How strongly can an electron–hole liquid bind?

Electrons of charge −1 and principal masses 1, 1 and 2 neutralize holes of charge 1 and principal masses 10, 10 and 100, in three dimensions, with Coulomb forces, in Hartree units. Both are fermions, whose numbers of flavours (spins and valleys, electrons first) are (6, 2), (8, 1), (8, 4), (12, 2) or (12, 4). We bound e, the least energy per hole over all numbers of particles.

The ratios of lower to upper bounds come from the printed numbers, and are rounded up.

Freeze one species, and let the other, with ν flavours and density ρ, move among them. By the Lieb–Thirring inequality its kinetic energy is at least K∫ρ^(5/3), with K = 0.3(6π²/(1.456ν))^(2/3)/m, where the geometric mean mass m is 1.26 for electrons and 21.55 for holes. Each step is rounded to the safe side.

Baxter's inequality bounds the whole Coulomb energy by −pΣ1/Dᵢ, Dᵢ being a moving particle's distance to the nearest frozen one, and p = 3. Add and subtract μ for each moving particle. Minimizing over ρ, the well (p/r − μ)₊ around each frozen particle costs at most w/√μ, with w = (π²/2)(0.6/K)^(3/2)p³. So e ≥ −μ − w/√μ.

Flavours | (6, 2) | (8, 1) | (8, 4) | (12, 2) | (12, 4)
electrons move: K | 0.8527 | 0.7039 | 0.7039 | 0.5372 | 0.5372
w | 78.65 | 104.9 | 104.9 | 157.3 | 157.3
best μ | 11.6 | 14.0 | 14.0 | 18.4 | 18.4
e ≥ | −34.7 | −42.1 | −42.1 | −55.1 | −55.1
holes move: K | 0.1037 | 0.1646 | 0.06533 | 0.1037 | 0.06533
w | 1855 | 927.3 | 3709 | 1855 | 3709
best μ | 95.1 | 59.9 | 151 | 95.1 | 151
e ≥ | −286 | −180 | −453 | −286 | −453

Thomas–Fermi theory keeps the screening. By Teller's theorem its molecules lie above their separate atoms. For an atom of charge z, any screened potential zχ(br)/r with χ(0) = 1 gives E ≥ −1.6π(0.6/K)^(3/2)z^(5/2)I/√b − z²bJ/2, with I = ∫χ^(5/2)dy/√y and J = ∫χ′²dy. The best b turns that into −cz^(7/3)/K.

χ(y) | I, a Beta function | J | c ≤
(1 − y)², cut at 1 | B(1/2, 6) = 0.7388 | 4/3 | 2.376
(1 − y)⁸, cut at 1 | B(1/2, 21) = 0.3891 | 64/15 | 2.283
(1 + y)^(−7/2) | B(1/2, 33/4) = 0.6265 | 49/32 | 2.229
(1 + y)^(−11/2) | B(1/2, 53/4) = 0.4915 | 121/48 | 2.239

By the Lieb–Oxford inequality, exchange and correlation gain at most 1.64∫ρ^(4/3). A share x of the kinetic energy caps that at 1.64²/(4xK) for each moving particle. So e ≥ −a/(1 − x) − s/x, which at best is −(√a + √s)², with the atoms' a = 2.229/K and s = 0.6724/K. Finally, split H = (T₁ + θV) + (T₂ + (1 − θ)V) to use both kinetic energies. Bounds −A and −B go with the coupling's square, so e ≥ −θ²A − (1 − θ)²B, or −AB/(A + B) at best.

Flavours | (6, 2) | (8, 1) | (8, 4) | (12, 2) | (12, 4)
electrons move: a | 2.615 | 3.167 | 3.167 | 4.150 | 4.150
s | 0.7886 | 0.9553 | 0.9553 | 1.252 | 1.252
e ≥ | −6.28 | −7.61 | −7.61 | −9.97 | −9.97
holes move: a | 21.50 | 13.55 | 34.12 | 21.50 | 34.12
s | 6.485 | 4.086 | 10.30 | 6.485 | 10.30
e ≥ | −51.7 | −32.6 | −82.0 | −51.7 | −82.0
electrons' θ, by Teller | 0.89 | 0.81 | 0.92 | 0.84 | 0.89
e ≥, both, by Baxter | −31.0 | −34.2 | −38.6 | −46.2 | −49.2
e ≥, both, by Teller | −5.60 | −6.17 | −6.97 | −8.36 | −8.89

From above, distant excitons with a spherical 1s orbital and the direction-averaged reduced mass 300/271 give e ≤ −0.5535. Fermi seas at hole density n give tn^(2/3) − un^(1/3), or −u²/(4t) at best.

Flavours | (6, 2) | (8, 1) | (8, 4) | (12, 2) | (12, 4)
t, kinetic | 1.229 | 1.116 | 0.9884 | 0.8235 | 0.7742
u, exchange | 1.169 | 1.295 | 0.9862 | 1.064 | 0.9280
e ≤, seas | −0.277 | −0.375 | −0.246 | −0.343 | −0.278
best lower/best upper | 10.2 | 11.2 | 12.6 | 15.2 | 16.1

So the matter is stable, and its binding is known to within a factor that runs from 10.2 to 16.1.